The order of the low levels of CH⁵⁺ at R = 0.25 bohr

Two electrons move in the continuum around fixed nuclei: C and H are a distance R apart, where R = 0.25. In atomic units Ĥ = h₁ + h₂ + 1/r₁₂, with h = −∇²/2 − 6/r_C − 1/r_H. Energies omit the nuclear repulsion, 6/0.25 = 24. The point group is C∞v, of whose rotations about the z axis only multiples of 45° are used to sort the states. Levels are numbered 1¹Σ⁺, 2¹Σ⁺, … in each sector. How much of their order can be proved?

Bounds are rounded outwards (lower ones down, upper ones up). Gaps come from the printed numbers.

The states of h below −1.31 are counted by the eigenvalues above 1 of its Birman–Schwinger kernel. Expanding that in 1300 Sturmians, with a bound on the rest, shows that eigenvalue number 31 is at most 0.873, so there are only 30: 10×σ + 6×π + 3×δ + φ. Gaussian orbitals |i⟩ approximate those, and 5×σ + 3×π + δ more allow for correlation. Bounds on their residuals prove h ≥ Σ eᵢ|i⟩⟨i| − 1.31(1 − P), where P projects on all 43. These are the main ones used below, with their radius about the centre of charge, their mean inverse distance from each kind of centre (which shows where they sit) and their e:

orbital | √⟨r²⟩ | ⟨1/r_C⟩ | ⟨1/r_H⟩ | e
1σ | 0.276 | 6.17 | 3.75 | −21.625
2σ | 0.763 | 1.84 | 2.08 | −6.373
1π | 0.800 | 1.70 | 1.59 | −6.000
3σ | 0.977 | 1.63 | 1.30 | −5.738
4σ | 1.9 | 0.80 | 0.87 | −2.792

Without repulsion a configuration has its bare energy, the sum of its e. A state with an electron outside P is only known to lie above −21.625 − 1.31 = −22.935, a ceiling on every bound from these orbitals. Bazley's projection restores part of the repulsion: by Cauchy–Schwarz, 1/r₁₂ is at least the operator that is (Q r₁₂ Q)⁻¹ on a set Q of configurations and 0 elsewhere, so that replacement lowers every level. Here Q holds all 1849 products, and the true Ĥ in the same space gives upper bounds (11 s). Each gap is relative to the level's distance below the one-electron ion at −21.623.

level | leading configuration (uncertified) | its bare energy | lower | upper | gap
1¹Σ⁺ | (1σ)² 99% | −21.625 − 21.625 = −43.250 | −39.730 | −39.491 | 1.3%
1³Σ⁺ | 1σ 2σ 95% | −21.625 − 6.373 = −27.998 | −26.523 | −26.506 | 0.35%
2¹Σ⁺ | 1σ 2σ 95% | −21.625 − 6.373 = −27.998 | −26.312 | −26.252 | 1.3%
1³Π | 1σ 1π 98% | −21.625 − 6.000 = −27.625 | −26.193 | −26.176 | 0.37%
2³Σ⁺ | 1σ 3σ 95% | −21.625 − 5.738 = −27.363 | −26.158 | −26.144 | 0.31%
1¹Π | 1σ 1π 96% | −21.625 − 6.000 = −27.625 | −26.041 | −25.996 | 1.0%
3¹Σ⁺ | 1σ 3σ 95% | −21.625 − 5.738 = −27.363 | −25.980 | −25.932 | 1.1%
3³Σ⁺ | 1σ 4σ 91% | −21.625 − 2.792 = −24.417 | −23.738 | −23.721 | 0.81%
4¹Σ⁺ | 1σ 4σ 89% | −21.625 − 2.792 = −24.417 | −23.687 | −23.653 | 1.7%

The same calculation puts every other level at −23.649 or above, so exactly 4·1 + 1·2 + 3·3 + 1·6 = 21 states lie lower, counting each level's spin and spatial degeneracy. The proved order is 1¹Σ⁺ < 1³Σ⁺ < 2¹Σ⁺ < 1³Π < 2³Σ⁺ < 1¹Π < 3¹Σ⁺ < 3³Σ⁺ < 4¹Σ⁺. Repulsion puts 2³Σ⁺ below 1¹Π, although 1σ 3σ starts 0.262 above 1σ 1π.

Separate Temple–Lehmann bounds with correlated Gaussians narrow 1¹Σ⁺ to [−39.499993, −39.4999668], 1³Σ⁺ to [−26.51210, −26.50855], 2¹Σ⁺ to [−26.25819, −26.25759], 1³Π to [−26.17943, −26.17837] and 3¹Σ⁺ to [−25.93713, −25.93675].

Where one configuration makes up at least half of both a triplet and a singlet of the same symmetry, the best of these enclosures test Hund's rule. The means are those of the pure configuration in each spin:

configuration | levels | ⟨r₁₂⟩ | ⟨1/r₁₂⟩ | singlet − triplet | lower level
1σ 2σ | 1³Σ⁺, 2¹Σ⁺ | 0.772, 0.716 | 1.56, 1.90 | [0.25036, 0.25451] | triplet
1σ 1π | 1³Π, 1¹Π | 0.798, 0.749 | 1.51, 1.77 | [0.13737, 0.18343] | triplet
1σ 3σ | 2³Σ⁺, 3¹Σ⁺ | 0.944, 0.927 | 1.25, 1.53 | [0.20687, 0.22125] | triplet
1σ 4σ | 3³Σ⁺, 4¹Σ⁺ | 1.78, 1.77 | 0.729, 0.810 | [0.034, 0.085] | triplet